Chiral XY chain in the potential 0.6(1 − cos x) + 0.1(1 − cos 3x)

An infinite classical chain has planar spins at angles xᵢ, and H = Σ [W(xᵢ₊₁ − xᵢ) + V(xᵢ)], with W(d) = 1 − cos(d − a) and V(x) = 0.6(1 − cos x) + 0.1(1 − cos 3x). Bound the least energy per site, E₀, over all configurations and mean twists, for a = 30°, 55°, 85°, 110°, 130° and 170°.

Bounds are rounded outwards (lower ones down, upper ones up). Gaps come from the printed bounds.

Give the link from x to y the energy W(y − x) + (V(x) + V(y))/2 + u(y) − u(x). For any bounded u the last two terms telescope, so the cheapest link bounds E₀ from below. The symmetry (x, y) → (−y, −x) allows an odd u, so take u = Σ bₘ sin mx, with m = 1 to n. A linear program chooses the bₘ, and interval arithmetic on a refined grid, with a bound on the curvature between its points, proves each minimum. By periodicity only |y − x − a| ≤ π matters.

For a = 30°, the trial state, from a search of periodic ones, has every x = 0°. It gives E₀ ≤ 0.13398. With u = 0 a cheapest link runs from about −11° to 11°, and changes sin x by 0.38, which a chain cannot do on average. Percentages are relative to the upper bound.

n | bₘ | lower bound | gap
0 | – | 0.0368 | 73%
1 | 0.5 | 0.13397 | 0.0075%

For a = 55°, the trial state has every x = 0°. It gives E₀ ≤ 0.42643, while states with mean steps of 51.4° and 60° lie 32% and 38% higher (such comparisons use unrounded energies, and omit rivals with periods over 7 sites, which can lie closer or slightly lower). With u = 0 a cheapest link runs from about −21° to 21°, and changes sin x by 0.72.

n | bₘ | lower bound | gap
0 | – | 0.119 | 72%
1 | 0.58 | 0.3977 | 6.7%
2 | 0.66, 0.08 | 0.42642 | 0.0023%

For a = 85°, the trial state takes x = −28.1°, 28.1°, 118.8°, 241.2° and repeats 360° further on, a mean step of 90°. It gives E₀ ≤ 0.60982, while states with mean steps of 72° and 102.9° lie 3.3% and 9.0% higher. With u = 0 a cheapest link runs from about −33° to 33°, and changes sin x by 1.1.

n | bₘ | lower bound | gap
0 | – | 0.266 | 56%
1 | 0.294 | 0.5590 | 8.3%
2 | 0.297, 0.021 | 0.5931 | 2.7%
3 | 0.3166, 0.0418, −0.0201 | 0.60350 | 1.0%
5 | not listed | 0.60924 | 0.095%

For a = 110°, the trial state takes x = 111.5°, 248.5°, 360° and repeats 360° further on, a mean step of 120°. It gives E₀ ≤ 0.58966, while states with mean steps of 102.9° and 90° lie 6.0% and 12% higher. With u = 0 a cheapest link runs from about −89° to 12°, and changes sin x by 1.2. A step is skipped if the linear program's unrounded optimum gains under 0.1% on the step before.

n | bₘ | lower bound | gap
0 | – | 0.375 | 36%
1 | 0.1885 | 0.5751 | 2.5%
2 | – | gains under 0.1% | –
3 | 0.1744, 0.0111, −0.0472 | 0.58802 | 0.28%
5 | not listed | 0.58961 | 0.0085%

For a = 130°, the trial state takes x = 111.7°, 248.3°, 360° and repeats 360° further on, a mean step of 120°. It gives E₀ ≤ 0.59003, while states with mean steps of 144° and 102.9° lie 16% and 21% higher. With u = 0 a cheapest link runs from about −105° to 15°, and changes sin x by 1.2.

n | bₘ | lower bound | gap
0 | – | 0.432 | 27%
1 | 0.134 | 0.5793 | 1.8%
2 | – | gains under 0.1% | –
3 | 0.1550, −0.0040, 0.0544 | 0.59000 | 0.0051%

For a = 170°, the trial state takes x = −31.5°, 130.4° and repeats 360° further on, a mean step of 180°. It gives E₀ ≤ 0.66373, while states with mean steps of 154.3° and 144° lie 5.2% and 14% higher. With u = 0 a cheapest link runs from about −126° to 28°, and changes sin x by 1.3.

n | bₘ | lower bound | gap
0 | – | 0.5973 | 10%
1 | 0.037 | 0.6409 | 3.4%
2 | 0.0337, −0.0307 | 0.6441 | 3.0%
3 | 0.0343, −0.0364, 0.0042 | 0.6503 | 2.0%
5 | not listed | 0.65953 | 0.63%
8 | not listed | 0.66357 | 0.024%

The lower bounds took 5 s.